Closing an energy window from both sides: 6 electrons in 7 orbitals of borole with its B–H6 bond stretched to 2.90 Å

Borole (C₄H₅B, SMILES B1C=CC=C1, with its heavy atoms numbered from the left), with its B–H6 bond stretched from 1.17 to 2.90 Å. Bond lengths in Å: B–C5 1.58; C5–H10 1.08. We keep 6 electrons in 7 localized RHF/6-31G* orbitals, and freeze the other 28. Filled in the mean field: 1 = σ(C5–H10), 2 = σ(B–C5), 3 = σ(B–H6). Empty: 4 = p(B), 5 = σ*(B–C5), 6 = σ*(C5–H10), 7 = σ*(B–H6).

H = Σ h_pq E_pq + ½ Σ (pq|rs)(E_pq E_rs − δ_qr E_ps), where E_pq = a_p†a_q + b_p†b_q, and a and b annihilate up and down electrons. Our bounds are for this finite model, defined by these rounded integrals, with h_pq = h_qp, (pq|rs) = (qp|rs) = (rs|pq) and all others zero. Repulsion integrals under 10 were replaced by their mean field. All energies are in millihartree.
h11 = −2490, h22 = −2597, h33 = −1451, h44 = −1624, h55 = −1671, h66 = −1579, h77 = −1501, h12 = −114, h13 = −1, h15 = 44, h16 = −201, h17 = 16, h23 = 14, h25 = 162, h26 = −53, h27 = 23, h35 = −111, h37 = −209, h56 = 76, h57 = −113, h67 = −45
(11|11) = 698, (11|22) = 397, (11|33) = 158, (11|44) = 240, (11|55) = 396, (11|66) = 652, (11|77) = 192, (22|22) = 665, (22|33) = 226, (22|44) = 410, (22|55) = 587, (22|66) = 406, (22|77) = 319, (33|33) = 400, (33|44) = 259, (33|55) = 235, (33|66) = 156, (33|77) = 381, (44|44) = 474, (44|55) = 411, (44|66) = 239, (44|77) = 356, (55|55) = 565, (55|66) = 405, (55|77) = 328, (66|66) = 661, (66|77) = 191, (77|77) = 432
(12|12) = 15, (15|15) = 19, (16|16) = 158, (24|24) = 28, (25|25) = 132, (26|26) = 19, (27|27) = 18, (34|34) = 15, (35|35) = 13, (37|37) = 149, (45|45) = 33, (47|47) = 22, (56|56) = 21, (57|57) = 22
(11|12) = 19, (11|17) = −16, (11|23) = −11, (11|25) = −100, (11|26) = 27, (11|27) = −10, (11|35) = 29, (11|37) = 41, (22|15) = −28, (22|16) = 96, (22|23) = −14, (22|25) = −42, (22|27) = −28, (22|35) = 43, (22|37) = 97, (22|57) = −11, (33|16) = 11, (33|25) = 34, (33|27) = 17, (33|35) = −15, (33|37) = −56, (33|57) = 16, (44|15) = −18, (44|16) = 37, (44|23) = 10, (44|25) = 70, (44|35) = 17, (44|37) = 114, (44|57) = −17, (55|15) = −20, (55|16) = 99, (55|25) = −38, (55|27) = −19, (55|35) = 37, (55|37) = 99, (55|57) = −13, (66|12) = 13, (66|17) = −14, (66|23) = −13, (66|25) = −108, (66|26) = 20, (66|27) = −12, (66|35) = 30, (66|37) = 41, (77|15) = −14, (77|16) = 22, (77|23) = 12, (77|25) = 60, (77|27) = 12, (77|37) = 23
(12|15) = −13, (12|25) = −12, (12|26) = 15, (12|56) = −13, (15|26) = −11, (15|56) = 16, (16|25) = −43, (16|37) = 10, (23|25) = 18, (23|27) = 10, (23|37) = 11, (24|34) = 12, (24|45) = 29, (25|37) = 26, (26|56) = −17, (27|57) = 16, (34|45) = 12, (34|47) = 17, (35|37) = 20, (37|57) = −14

We want a narrow window on the energy E of the lowest singlet. Is the lower bound or the trial state more at fault? The variational 2-RDM (two-electron reduced density matrix) lower bound, or bootstrap, is a semidefinite program. Its unknowns are the one- and two-body moments (expectation values), and it minimizes ⟨H⟩ under conditions that the true state meets. The moments that it finds, the minimizer, need not be those of any state. They can be taken real, and averaged over spin rotations and the changes of orbitals' signs that leave H unchanged. We start with the sum rules ⟨N⟩ = 6, ⟨E_pq N⟩ = 6⟨E_pq⟩ and ⟨S²⟩ = 0, and with ⟨O†O⟩ ≥ 0 for every O that removes two electrons (the P condition), adds two (Q) or moves one (G). At each step we try further conditions, going on to larger ones, up to a limit, if none gains much. We shortlist them by their results, and from that list keep the cheapest that gains at least three quarters as much as the best. We then try some larger trial states, and take the smallest that would gain more than that condition did. As if full CI were out of reach, we allow at most 416 coefficients.

For orbital 1, say, α1 = a1†a1, β1 = b1†b1, α1′ = 1 − α1, n1 = E11, m1 = 2 − n1, S1 is its spin, and s1 and d1 project on single and double occupation. A configuration lists the number of electrons in each orbital. The upper bound comes from a cheap configuration-interaction (CI) trial state, here CI in the configurations 2220000, 2200002, 0220020, 2020200, 1120110, 2110101, 2200101, 2022000 and 2112000, at −8299.236. Its main configurations, with their weights rounded down, are 2220000 87.8%, 2200002 10.1%, 2200101 0.70%, 0220020 0.60%, 2020200 0.43%, 1120110 0.10%. We start from the minimizer's likeliest configuration, and add others, now and later, in order of their gains in perturbation theory. Numbers are computed in floating point unless they are called proved. Proved bounds are rounded outwards. Unproved energies and gains can be off by 1 in their last digit, as we round them so that they add up. Working uses the printed numbers, an expectation value given without working uses the unrounded moments, and a 0 may be a small number rounded.

Step 1. P, Q and G give −8312.834, which leaves a gap of 13.598. We show a few of the moments, rounded, in units of 10⁻⁴. We mostly pick ones that differ a lot from the trial state's, or that a test below depends on.
moment | meaning | trial state | minimizer
m3 | holes in σ(B–H6) | 2186 | 3004
n7 | electrons in σ*(B–H6) | 2112 | 2863
m1n6 | holes in σ(C5–H10) times electrons in σ*(C5–H10) | 251 | 334
m3n6 | holes in σ(B–H6) times electrons in σ*(C5–H10) | 0 | 197
n6n7 | electrons in σ*(C5–H10) times electrons in σ*(B–H6) | 0 | 155
E73 | an electron from σ(B–H6) to σ*(B–H6) | 0 | 840
E51E75 | electrons from σ(C5–H10) to σ*(B–C5) and from σ*(B–C5) to σ*(B–H6) | 0 | 98
Against the trial state, the minimizer changes the terms of H that move no electrons by +29.59. Among the others, it saves most on moving an electron from σ(B–H6) to σ*(B–H6) (−10.23), then a pair from σ(B–H6) to σ*(B–H6) (−9.73), then an electron from σ*(B–C5) to σ*(B–H6) (−4.97).
With K = n4 + n5 + n6 + n7 electrons excited, ⟨K(K − 1)⟩/⟨K⟩ would be 1 for double excitations alone. It is 1.00 in the trial state and 1.19 in the minimizer, whose excitations come in larger bunches.

Erdahl's T1 condition is ⟨O†O + OO†⟩ ≥ 0 for any sum O of products of three annihilators. The three-body terms cancel. T2 is like T1, but for products of a creator followed by two annihilators. The negative eigenvalues of the whole T1 matrix, over spin orbitals, add up to −1053 in those units, with most weight on products of the orbitals 136 (21%), 257 (19%), 125 (8%) and 126 (4%). Those of T2 add up to −4789, led by 3†25 (7%), 7†16 (5%), 2†37 (3%) and 7†37 (3%).

To find the numbered tests, we scan thousands of simple inequalities at the minimizer, and pick a few that it breaks, favouring short ones with a large estimated gain.

(1) This tests the amplitude for moving an electron from σ(C5–H10) to σ*(B–H6) with the T2 operators u = b7†a1a6 and v = b5†a5a6, writing (u,v) for ⟨u†v + vu†⟩.
(u,u) = ⟨α1α6β7′ + α1′α6′β7⟩ = ⟨α6 − α1′α6 + α1′β7 − α6β7⟩ = 89 − 87 + 22 − 38 = −14, which is already impossible
(v,v) = ⟨α5β5′α6 + α5′β5α6′⟩ = ⟨β5 − α5β5 + α5α6 − β5α6⟩ = 128 − 64 + 24 − 26 = 62
(u,v) = ⟨−a5†b7†b5a1⟩ = −24
For O = 3u + v, (O,O) = 9(−14) + 62 + 6(−24) = −208, which is impossible. The trial state gives 45.

(2) X = α1′ + α3′ − α6 takes integer values, so X(X − 1) ≥ 0.
⟨½X(X − 1)⟩ = ⟨α6 + α1′α3′ − α1′α6 − α3′α6⟩ = 89 + 35 − 87 − 53 = −16, which is impossible. The trial state gives 0.6.

Braces limit O to some orbitals. Three sets in braces give the orbitals for each of O's three factors. Doublet or quartet limits O to that spin. We can ask that a few orbitals have a positive reduced density matrix, with only the electron numbers and spins that the other orbitals can complete. Its higher moments are new unknowns, shared with any other condition on those orbitals.
A condition's cost is its number of Lagrange multipliers: one for an equation or inequality, and r(r + 1)/2 for each spin block with r rows, which makes 3724 for P, Q and G. Its least eigenvalue is that of its matrix at the current minimizer, in the moments' units, with a row for each distinct product of operators. Its gain is the rise in the bound when we add it and solve again. A density matrix has a row for each allowed state. Higher moments are chosen to make the least eigenvalue as large as possible, even where kept conditions share them.
To search for good orbitals for a type of condition, we estimate the gains of many choices, solve with up to three of the most promising, and list the best. Other candidates may just take the orbitals of a numbered test. In all we solve with 13 conditions, and list 7.
condition | cost | least eigenvalue | gain
(2) alone | 1 | – | 0.055
(1) with any coefficients | 3 | −21 | 0.107
T2 on {5,7}†{6}{1,5} | 46 | −26 | 0.154
density matrix of {2,3,5} | 105 | −1.7 | 0.288
density matrix of {1,3,6} | 105 | −1.2 | 0.084
quartet T1 on {1,2,3,5,6,7} | 210 | −31 | 0.541
doublet T2 on {2,5,7}†{1,6}{1,7} | 231 | −27 | 0.453
We keep quartet T1 on {1,2,3,5,6,7}, and the gap falls to 13.057.

We can also lower the upper bound. The trial state has 11 coefficients, one for each spin-adapted configuration, and we try some with more.
trial state | coefficients | fall in energy
the same CI with 2210001 and 0200022 added | 13 | 5.189
the same CI with 2210001, 0200022, 2000202, 1100112, 2100102, 2200200, 2200011 and 0020220 added | 20 | 7.795
CI with a fixed number of electrons in each group of orbitals (2 in {1,6}, 2 in {2,5}, 2 in {3,7}, 0 in {4}) | 37 | −0.824
multireference CISD (up to two electrons moved from 2220000, 2200002 or 2200101) | 207 | 9.888
We move to the same CI with 2210001 and 0200022 added, at −8304.425, and the gap falls to 7.868.

Step 2. The unit is now 10⁻⁵.
moment | meaning | trial state | minimizer
d4 | p(B) doubly occupied | 72 | 280
m3 | holes in σ(B–H6) | 26382 | 29922
n7 | electrons in σ*(B–H6) | 25575 | 28528
S2·S6 | spin correlation of σ(B–C5) and σ*(C5–H10) | 23 | 71
E52² | a pair from σ(B–C5) to σ*(B–C5) | −11901 | −14863
⟨K(K − 1)⟩/⟨K⟩ is 1.16, against 0.99 in the trial state.

The negative eigenvalues of T1 add up to −5018, led by 224 (6%), 357 (6%), 257 (6%) and 136 (6%). Those of T2 add up to −32743, led by 3†25 (4%), 2†37 (4%), 5†24 (3%) and 7†37 (3%).

(3) The spin of σ(B–C5) can couple to σ*(C5–H10) only while that holds one electron, and S2·S6 is −¾ in a singlet and ¼ in a triplet. So S2·S6 ≤ ¼ s6.
⟨¼ s6 − S2·S6⟩ = ¼(169) − 71 = −28.75, which is impossible. The trial state gives 0.8.

(4) W = S3·S4 − S4·S5 vanishes unless p(B) has an unpaired electron. If only orbital 3 has one too, W ≥ −¾, and if only 5 has, W ≥ −¼. If both have, W is 0 in the quartet and ±½√3 in the doublets. So, rounding down, W ≥ −⅞ s4.
⟨⅞ s4 + S3·S4 − S4·S5⟩ = ⅞(46) + (−52) − 40 ≈ −52, which is impossible. The trial state gives 0.

We solve with 13 conditions, and list 8.
condition | cost | least eigenvalue | gain
(3) alone | 1 | – | 0.008
(3) for every choice of orbitals | 42 | – | 0.023
density matrix of {3,4,5} | 105 | −4.7 | 0.041
(4) for every choice of orbitals | 210 | – | 0.045
T1 on {1,2,5,6} | 220 | −105 | 0.298
doublet T2 on {2,5,7}†{1,6}{1,7} | 231 | −60 | 0.097
density matrix of {1,2,5,6} | 902 | −4.0 | 1.048
doublet T2 on {2,5,7}†{2,3,7}{2,5,7} | 903 | −200 | 0.175
We keep the density matrix of {1,2,5,6}, and the gap falls to 6.820.

trial state | coefficients | fall in energy
the same CI with 2000202 and 1100112 added | 16 | 1.742
CI with no singly occupied orbital (DOCI) | 35 | −11.836
CISD (up to two electrons moved from 2220000) | 91 | −0.151
CISDT (up to three electrons moved from 2220000) | 255 | 0.815
We move to the same CI with 2000202 and 1100112 added, at −8306.167, and the gap falls to 5.078.

Step 3.
moment | meaning | trial state | minimizer
d4 | p(B) doubly occupied | 71 | 267
m3 | holes in σ(B–H6) | 27585 | 29901
m2m3 | holes in σ(B–C5) times holes in σ(B–H6) | 365 | 1573
S3·S4 | spin correlation of σ(B–H6) and p(B) | 0 | −61
E75 | an electron from σ*(B–C5) to σ*(B–H6) | 4398 | 5668
Against the trial state, the minimizer changes the terms of H that move no electrons by +12.40. Among the others, it saves most on moving an electron from σ*(B–C5) to σ*(B–H6) (−3.30), then an electron from σ(B–H6) to σ*(B–H6) (−2.87), then a pair from σ(C5–H10) to σ*(C5–H10) (−1.21).

The negative eigenvalues of T1 add up to −3024, led by 224 (10%), 124 (8%), 257 (8%) and 357 (7%). Those of T2 add up to −19580, led by 3†25 (5%), 5†24 (5%), 2†37 (4%) and 7†37 (3%).

(5) X = α3′ + β4 − α4 takes integer values, so X(X − 1) ≥ 0.
⟨½X(X − 1)⟩ = ⟨α4 − α3′α4 + α3′β4 − α4β4⟩ = 284 − 252 + 211 − 267 = −24, which is impossible. The trial state gives 0.

(6) This tests the amplitude for moving an electron from σ(B–H6) to σ*(B–H6) with the T2 operators u = b4†a3a4 and v = b4†a4a7.
(u,u) = ⟨α3α4β4′ + α3′α4′β4⟩ = ⟨α4 − α3′α4 + α3′β4 − α4β4⟩ = 284 − 252 + 211 − 267 = −24, which is already impossible
(v,v) = ⟨α4β4′α7 + α4′β4α7′⟩ = ⟨β4 − α4β4 + α4α7 − β4α7⟩ = 284 − 267 + 85 − 75 = 27
(u,v) = ⟨−a7†a3α4 + a7†a3β4⟩ = −(−29) + (−56) = −27
For O = 3u + v, (O,O) = 9(−24) + 27 + 6(−27) = −351, which is impossible. The trial state gives 0.

Three-positivity is ⟨O†O⟩ ≥ 0 for every O with terms of degree one and three, with the three-body moments as new unknowns.
We solve with 14 conditions, and list 9.
condition | cost | least eigenvalue | gain
(6) with any coefficients | 3 | −35 | 0.048
density matrix of {3,4} | 15 | −5.9 | 0.035
(5) for every choice of orbitals | 42 | – | 0.035
T1 on {2,3,5,7} | 220 | −120 | 0.130
T1 on {1,2,5,6} | 220 | 1.6 | 0.000
T2 on {3,4,7} | 423 | −40 | 0.049
quartet T1 | 630 | −24 | 0.055
density matrix of {2,3,5,7} | 902 | −6.3 | 0.667
three-positivity on {2,3,4} | 1094 | −205 | 0.227
The last addition has cut the gain of T1 on {1,2,5,6} from 0.298 to 0.000. We keep the density matrix of {2,3,5,7}, and the gap falls to 4.411.

trial state | coefficients | fall in energy
the same CI with 2210100 and 2200200 added | 18 | 0.691
the same CI with 2210100, 2200200, 2200011, 2100102, 0200121, 0210021, 0020220 and 1210011 added | 25 | 1.751
multireference CISD (up to two electrons moved from 2220000 or 2200002) | 148 | 2.559
CI with at most two singly occupied orbitals | 245 | 0.230
We move to the same CI with 2210100 and 2200200 added, at −8306.858, and the gap falls to 3.720.

Step 4.
moment | meaning | trial state | minimizer
d4 | p(B) doubly occupied | 74 | 160
m3 | holes in σ(B–H6) | 28209 | 29932
n7 | electrons in σ*(B–H6) | 27169 | 28655
S4·S5 | spin correlation of p(B) and σ*(B–C5) | 0 | 32
E73 | an electron from σ(B–H6) to σ*(B–H6) | 8003 | 8602

The negative eigenvalues of T1 add up to −1581, led by 167 (9%), 347 (8%), 337 (6%) and 136 (6%). Those of T2 add up to −10262, led by 7†37 (5%), 3†37 (4%), 7†16 (3%) and 3†16 (3%).

(7) W = S3·S4 − 3 S4·S5 vanishes unless p(B) has an unpaired electron. If only orbital 3 has one too, W ≥ −¾, and if only 5 has, W ≥ −¾. If both have, W is −½ in the quartet and ½ ± ½√13 in the doublets. So, rounding down, W ≥ −(11/8) s4.
⟨(11/8) s4 + S3·S4 − 3 S4·S5⟩ = (11/8)(35) + (−41) − 3(32) ≈ −89, which is impossible. The trial state gives 0.

T2′ extends T2 by letting each of its two squares add its own single annihilators, on any of the same orbitals, to O.
We solve with 25 conditions, and list 9. From a long list like this one we also drop some at random, but never the best of all.
condition | cost | least eigenvalue | gain
(7) alone | 1 | – | 0.020
density matrix of {3,4,5} | 105 | −3.0 | 0.037
density matrices of {2,4,5}, {3,4,5}, {3,4,7} and {4,5,7} | 420 | −3.4 | 0.054
density matrix of {2,3,4,5} | 902 | −1.9 | 0.222
three-positivity on {2,3,4} | 1094 | −52 | 0.066
T2′ on {2,3,4,5} | 2928 | −53 | 0.067
quartet T2 on {3,4,5,7}†{1,3,4,5,6,7}{2,3,4,5,6,7} | 3570 | −84 | 0.158
all of T1 | 6958 | −147 | 0.325
T2′ on {2,3,4,5,7}†{2,3,4,7}{2,3,4,5,7} | 9790 | −125 | 0.202
We keep all of T1, and the gap falls to 3.395.

trial state | coefficients | fall in energy
the same CI with 2200011, 2100102, 0200121 and 0210021 added | 22 | 0.776
the same CI with 2200011, 2100102, 0200121, 0210021, 0020220, 1210011, 1200102 and 2010201 added | 27 | 1.363
multireference CISD (up to two electrons moved from 2220000 or 2200002) | 148 | 1.868
multireference CISD (up to two electrons moved from 2220000, 2200002 or 2210001) | 187 | 2.249
We move to the same CI with 2200011, 2100102, 0200121 and 0210021 added, at −8307.634, and the gap falls to 2.619.

Step 5.
moment | meaning | trial state | minimizer
d4 | p(B) doubly occupied | 74 | 137
m3 | holes in σ(B–H6) | 28887 | 29831
n7 | electrons in σ*(B–H6) | 27799 | 28598
S3·S4 | spin correlation of σ(B–H6) and p(B) | 0 | −29
E73 | an electron from σ(B–H6) to σ*(B–H6) | 8174 | 8605
Against the trial state, the minimizer changes the terms of H that move no electrons by +6.33. Among the others, it saves most on moving an electron from σ(B–H6) to σ*(B–H6) (−1.03), then a pair from σ(B–C5) to σ*(B–C5) (−0.92), then an electron from σ*(B–C5) to σ*(B–H6) (−0.91).

The whole T1 matrix has hardly any negative part. The negative eigenvalues of T2 add up to −2192, led by 7†37 (9%), 4†34 (4%), 3†37 (4%) and 5†24 (4%).

(8) The spin of p(B) can't pair fully with σ(B–H6) and σ*(B–H6) at once. They have spin j ≤ 1, and its product with a spin ½ is at least −(j + 1)/2. So S4·(S3 + S7) ≥ −s4.
⟨s4 + S3·S4 + S4·S7⟩ = 19 + (−29) + (−3) = −13, which is impossible. The trial state gives 0.

We solve with 10 conditions, and list 8.
condition | cost | least eigenvalue | gain
(8) alone | 1 | – | 0.008
density matrix of {3,4,7} | 105 | −0.97 | 0.018
density matrices of {2,3,4}, {2,4,5}, {3,4,5} and {3,4,7} | 420 | −2.3 | 0.037
quartet T1 | 630 | 0 | 0.000
density matrix of {2,3,4,5} | 902 | −0.77 | 0.106
three-positivity on {3,4,5} | 1094 | −12 | 0.018
T2′ on {4,5,6,7}†{1,2,3,5}{1,2,3,4,6,7} | 17163 | −89 | 0.302
three-positivity on {1,2,5,6,7} | 21330 | −38 | 0.278
We keep T2′ on {4,5,6,7}†{1,2,3,5}{1,2,3,4,6,7}, and the gap falls to 2.317.

trial state | coefficients | fall in energy
the same CI with 1200102 and 0020220 added | 24 | 0.305
the same CI with 1200102, 0020220, 2010201 and 1210011 added | 27 | 0.587
the same CI with 1200102, 0020220, 2010201, 1210011, 2020002, 0220200, 2020020 and 2202000 added | 31 | 0.976
multireference CISD (up to two electrons moved from 2220000 or 2200002) | 148 | 1.092
We move to the same CI with 1200102 and 0020220 added, at −8307.939, and the gap falls to 2.012.

We stop here, at our limit of five steps.

These five additions cost 26135. Leaving out each addition in turn would lose 0.000, 0.061, 0.124, 0.079 and 0.302. So quartet T1 on {1,2,3,5,6,7} could now be dropped. For comparison, with the last trial state, P, Q and G would leave 2.693 with all of T1 at a cost of 6958, or 1.717 with all of T2′ at a cost of 74781.

For the conditions that we kept, the Lagrange multipliers write H as a constant plus terms with nonnegative expectation values (a sum-of-squares certificate, too long to print). Rounding them and the trial state, checking in exact arithmetic and rounding the result outwards proves −8309.952 ≤ E ≤ −8307.939.
Evaluating the certificate in the trial state shows where the remaining gap is, rounded so as to add up: 0.139 in P, 0.070 in Q, 0.490 in G, 0.021 in quartet T1 on {1,2,3,5,6,7}, 0.144 in the density matrix of {1,2,5,6}, 0.204 in the density matrix of {2,3,5,7}, 0.358 in all of T1 and 0.586 in T2′ on {4,5,6,7}†{1,2,3,5}{1,2,3,4,6,7}. Full CI, which is affordable here, gives −8309.598, so 1.659 of the gap is the trial state's own error.